Beyond T2 with three-electron density matrices: phosphine borane (H₃BPH₃) with B–H at 1.8 Å, (6e, 6o)

The model geometry is C3v, with these bond lengths in Å: B–P 1.93; B–H1, B–H2, B–H3 1.22; P–H4, P–H5, P–H6 1.41. Angles: H1–B–P 104°, H4–P–B 118°. Dihedrals: H1–B–P–H4 −60°, H2–B–P–H4 180°. From there B–H1, B–H2 and B–H3 are set to 1.8 Å, the pieces moving rigidly. H is the Coulomb Hamiltonian of 6 electrons in the 6 natural orbitals of a ¹A′ CASSCF/cc-pVDZ solution, with 10 inner orbitals (8 a′, 2 a″) kept full. This finite model is defined by its integrals in double precision, and its lower bounds say nothing about the continuum.

Orbitals (Cs labels; main atomic weights):
1 (a′): σ(B–H); H1/H2/H3 1s 49%, B 2s 36%
2 (a′): σ(B–H1); B 2p 41%, H1 1s 38%
3 (a″): σ(B–H2, B–H3); H2/H3 1s 56%, B 2p 41%
4 (a′): σ*(B–H); H1/H2/H3 1s 50%, B 2s 37%
5 (a′): σ*(B–H1); B 2p 53%, H1 1s 29%
6 (a″): σ*(B–H2, B–H3); B 2p 53%, H2/H3 1s 43%

The determinant Φ with occupations |222000⟩ lies at −368.6728 hartree. E is H's lowest singlet eigenvalue, in millihartree (mEh) from there, and −E will be called the correlation energy. How much of the gap that the two-electron conditions leave do the four three-electron conditions close, and which of them matter?

Energy bounds are rounded outwards (lower ones down, upper ones up). The gaps and percentages that follow come from the printed numbers.

⟨H⟩ is linear in the one- and two-electron density matrices (the moments), so its minimum under conditions that every state obeys is a lower bound, here certified in interval arithmetic. The minimizing moments are called the optimum. With annihilators a, occupations n = a†a and their total N, ⟨B†B⟩ ≥ 0 for any linear combination B of monomials aa (D), a†a† (Q) or a†a (G). For aaa (T1) or a†aa (T2), the three-electron terms cancel in ⟨B†B + BB†⟩ ≥ 0. The moments are spin-invariant, and obey the sum rules ⟨X(N − 6)⟩ = ⟨XS_z⟩ = 0 for X = 1 or a†a.

Full CI (95 ¹A′ functions) gives a state Ψ with the leading weights |222000⟩ 0.888, |112110⟩ 0.018, |121101⟩ 0.018, |202020⟩ 0.011, |220002⟩ 0.011, |022200⟩ 0.0082. Ψ proves E ≤ −90.8466 and is numerically exact, so a lower bound's gap to that is its own slack. With two-electron moments alone:
conditions | E ≥ | gap | gap over −E | seconds
DQG | −95.76 | 4.9134 | 5.4% | 0.1
DQG+T1 | −91.880 | 1.0334 | 1.1% | 0.2
DQG+T1+T2 | −90.9705 | 0.1239 | 0.14% | 0.8

T1 and T2 each ask only that a sum of two squares be positive. With three-electron moments as further unknowns, each square can be held positive alone: ⟨B†B⟩ ≥ 0 for B of type aaa (D3) and a†a†a† (Q3), which add up to T1, and a†aa (E3) and a†a†a (F3), which add up to T2. The sum rules, now also with X = a†a†aa, tie the 20 electron triples to the 15 pairs. The unknowns grow from 204 to 1,579, and the new conditions are matrices of these sizes, by spatial symmetry.
operators | a′ | a″
D3, Q3, spin 1/2 | 36 | 34
D3, Q3, spin 3/2 | 8 | 12
E3, F3, spin 1/2 | 112 | 104
E3, F3, spin 3/2 | 44 | 46

Each line below adds some of them to DQG+T1+T2. An eigenvalue is the least value of a condition's mean square over B with coefficients of norm 1, and the last column has those below −10⁻⁵ of the conditions left out, at the optimum found. That optimum is uncertified. Its three-electron moments do not enter ⟨H⟩ and need not be unique, so one violated inequality can sometimes be mended at no cost, even where the whole condition cannot.
added | E ≥ | gap over −E | share of the DQG+T1+T2 gap closed | seconds | eigenvalues
D3 and Q3 | −90.9693 | 0.14% | 1.0% | 5.1 | E3 −0.0016, F3 −0.0018
E3 | −90.8678 | 0.023% | 83% | 6.4 | Q3 −0.00035, F3 −0.00036
F3 | −90.8677 | 0.023% | 83% | 7.6 | D3 −0.00010, E3 −0.00015
E3 and F3 | −90.8504 | 0.0042% | 97% | 8.3 | –
all four | −90.8501 | 0.0039% | 97% | 9.6 | –

With D3 and Q3, the optimum violates F3, for example on orbitals 1 [σ(B–H)], 2 [σ(B–H1)], 3 [σ(B–H2, B–H3)], 4 [σ*(B–H)] and 5 [σ*(B–H1)]. Take B₁ = a†₃↑a†₅↑a₂↓, B₂ = a†₃↑a†₄↑a₁↓, B₃ = a†₂↑a†₃↑a₅↓ and B₄ = a†₁↑a†₃↑a₄↓.
rounded mean of | Ψ | optimum
B₁†B₁ = n₂↓(1−n₃↑)(1−n₅↑) = n₂↓ − n₂↓n₃↑ − n₂↓n₅↑ + n₂↓n₃↑n₅↑ | 0.02933 | 0.02965
B₂†B₂ = n₁↓(1−n₃↑)(1−n₄↑) | 0.01896 | 0.01914
B₃†B₃ = (1−n₂↑)(1−n₃↑)n₅↓ | 0.00108 | 0.00103
B₄†B₄ = (1−n₁↑)(1−n₃↑)n₄↓ | 0.00107 | 0.00101
B₁†B₂ = −(1−n₃↑)a†₂↓a†₄↑a₅↑a₁↓ | −0.00300 | −0.00281
B₁†B₃ = (1−n₃↑)a†₂↑a†₂↓a₅↓a₅↑ | −0.00452 | −0.00427
B₁†B₄ = −(1−n₃↑)a†₁↑a†₂↓a₅↑a₄↓ | 0.00227 | 0.00230
B₂†B₃ = −(1−n₃↑)a†₁↓a†₂↑a₅↓a₄↑ | 0.00240 | 0.00256
B₂†B₄ = (1−n₃↑)a†₁↑a†₁↓a₄↓a₄↑ | −0.00341 | −0.00324
B₃†B₄ = −(1−n₃↑)a†₁↑a†₅↓a₄↓a₂↑ | −0.00055 | −0.00025
For B = B₁ − B₂ + 5B₃ − 4B₄, the last column gives ⟨B†B⟩ = 0.02965 + 0.01914 + 25×0.00103 + 16×0.00101 + 2×0.00281 − 10×0.00427 − 8×0.00230 − 10×0.00256 − 8×0.00324 + 40×0.00025 = −0.00630, against 0.00577 in Ψ. T2 lets this pass, because the optimum's ⟨BB†⟩ is about 35, which makes up for it. Imposing this 4×4 block alone gains next to nothing.

The optima can be compared with Ψ. In this selection, n with no arrow counts both spins, and S is an orbital's spin.
rounded mean of | Ψ | all four | DQG+T1+T2 | DQG
n₁ | 1.931 | 1.931 | 1.931 | 1.923
n₂, n₃ | 1.918 | 1.918 | 1.917 | 1.915
n₄ | 0.096 | 0.096 | 0.097 | 0.095
n₅, n₆ | 0.068 | 0.068 | 0.069 | 0.077
a†₅↑a†₅↓a₂↓a₂↑ | −0.108 | −0.108 | −0.109 | −0.124
a†₄↑a†₄↓a₁↓a₁↑ | −0.092 | −0.092 | −0.092 | −0.101
a†₄↑a†₄↓a₂↓a₂↑ | −0.076 | −0.076 | −0.076 | −0.065
S₄·S₅ | −0.019 | −0.019 | −0.019 | −0.020
S₁·S₂ | −0.016 | −0.016 | −0.016 | −0.012

So −90.8501 ≤ E ≤ −90.8466. The three-electron conditions divide the gap by about 0.1239/0.0035 = 35, for 12 times the run time.